Three electrons on a ring with two barriers

Three electrons (ħ = m = 1) move in the continuum on a ring of circumference 6, with −3 ≤ x ≤ 3, in the potential v(x) = 2χ[−1.25, −0.75] + 0.5χ[0.75, 1.25], where χ is 1 on its interval and 0 elsewhere. They have the softened Coulomb repulsion w(r) = 1/√(r² + 1) along the chord r = (6/π)|sin(πΔx/6)|. E is the lowest doublet without flux. What does a flux Φ of half a quantum do?

Bounds, including those on w and one-electron levels, are rounded outwards (lower ones down, upper ones up). Tabulated gaps come from the printed numbers.

The lowest one-electron levels are:
Φ | orbital | free wavenumber | energy to first order in v | certified at least
0 | 1 | 0 | 0 + 0.208 | 0.131
0 | 2, 3 | ±(1/3)π | 0.548 + 0.208 ± 0.143 | 0.617, 0.841
0 | 4, 5 | ±(2/3)π | 2.193 + 0.208 ± 0.124 | 2.274, 2.551
½ | 1, 2 | ±(1/6)π | 0.137 + 0.208 ± 0.149 | 0.186, 0.398
½ | 3, 4 | ±(1/2)π | 1.234 + 0.208 ± 0.188 | 1.253, 1.617
Dropping w gives E ≥ 2 × 0.131 + 0.617 = 0.879, and w ≥ w(6/π) ≥ 0.463 for each of three pairs raises that to 2.268.

A preliminary trial state gives E ≤ 2.73. Bazley's inequality w ≥ P[P(w + c)⁻¹P]⁻¹P − c holds for any projection P and shift c > 0. If P keeps the orbital products with energy under the cutoff 2.73 + 3c, all others stay at or above 2.73, and a finite matrix gives the bound. Projected singly, the pairs in the orbitals (1,1,2), even or odd under exchange, would trade means for harmonic means:
pair | number | ⟨w⟩ | 1/⟨1/(w + 0.2)⟩ − 0.2
(1,1) even | 1 | 0.685 | 0.649
(1,2) odd | 1.5 | 0.648 − 0.116 ≈ 0.532 | 0.523
(1,2) even | 0.5 | 0.648 + 0.116 ≈ 0.764 | 0.732
First order is about 0.879 + 0.685 + 1.5 × 0.532 + 0.5 × 0.764 ≈ 2.744. The cutoff 3.33 keeps 16 doublets and gives 2.715. The best trial state's main configurations in the first eight orbitals have these uncertified weights.
orbitals | energy | in that matrix's lowest state | in the best trial state
(1,1,2) | 2 × 0.131 + 0.617 = 0.879 | 0.9791 | 0.9789
(1,2,3) | 0.131 + 0.617 + 0.841 = 1.589 | 0.0081 | 0.0089
(2,3,3) | 0.617 + 2 × 0.841 = 2.299 | 0.0046 | 0.0047
(1,1,3) | 2 × 0.131 + 0.841 = 1.103 | 0.0051 | 0.0037
(1,3,4) | 0.131 + 0.841 + 2.274 = 3.246 | 0.0011 | 0.0011
(1,2,5) | 0.131 + 0.617 + 2.551 = 3.299 | 0.0010 | 0.0011
(1,1,4) | 2 × 0.131 + 2.274 = 2.536 | 0.0008 | 0.0009
all others | – | 0.0002 | 0.0007

Rayleigh–Ritz gives upper bounds, and gaps are relative to w's effect, 1.84.
c | cutoff | states | lower | upper | gap | time
0.2 | 3.33 | 16 | 2.7150 | 2.7216 | 0.36% | 20 ms
1 | 5.73 | 39 | 2.71940 | 2.72033 | 0.051% | 30 ms
3 | 11.73 | 126 | 2.720023 | 2.720097 | 0.0040% | 40 ms
7 | 23.73 | 390 | 2.720048 | 2.720088 | 0.0022% | 90 ms
15 | 47.73 | 1108 | 2.720049 | 2.720088 | 0.0021% | 0.60 s
At the fixed cutoff 23.73, c = 0.35 gives 2.720046, c = 3.5 gives 2.720048, c = 7 gives 2.720048 and c = 7.7 gives only the omitted states' 23.73 − 3 × 7.7 = 0.63. Altogether 2.720049 ≤ E ≤ 2.720088. Even without w, the enclosures of the orbital energies would leave a gap of 3.3×10⁻⁵.

The same method encloses the other states.
state | bound without w | main orbitals and weight | lower | upper | minus E
lowest quartet at Φ = 0 | 1.589 | (1,2,3), over 99% | 3.277381 | 3.277451 | [0.557293, 0.557402]
lowest doublet at Φ = ½ | 0.770 | (1,1,2), 98% | 2.619645 | 2.619692 | [−0.100443, −0.100357]
lowest quartet at Φ = ½ | 1.837 | (1,2,3), over 99% | 3.518902 | 3.518950 | [0.798814, 0.798901]
The flux lowers the ground state by between 0.100357 and 0.100443. The ground state is a doublet at both fluxes.

Other repulsions give:
w | ground state at Φ = 0 | at Φ = ½ | shift
0.1/√(r² + 1) | doublet [1.06628, 1.06632] | doublet [0.95830, 0.95835] | [−0.10802, −0.10793]
0.25/√(r² + 1) | doublet [1.34467, 1.34471] | doublet [1.23807, 1.23812] | [−0.10664, −0.10655]
0.5/√(r² + 1) | doublet [1.80602, 1.80606] | doublet [1.70164, 1.70170] | [−0.10442, −0.10432]
1.5/√(r² + 1) | doublet [3.62422, 3.62427] | doublet [3.52698, 3.52704] | [−0.09729, −0.09718]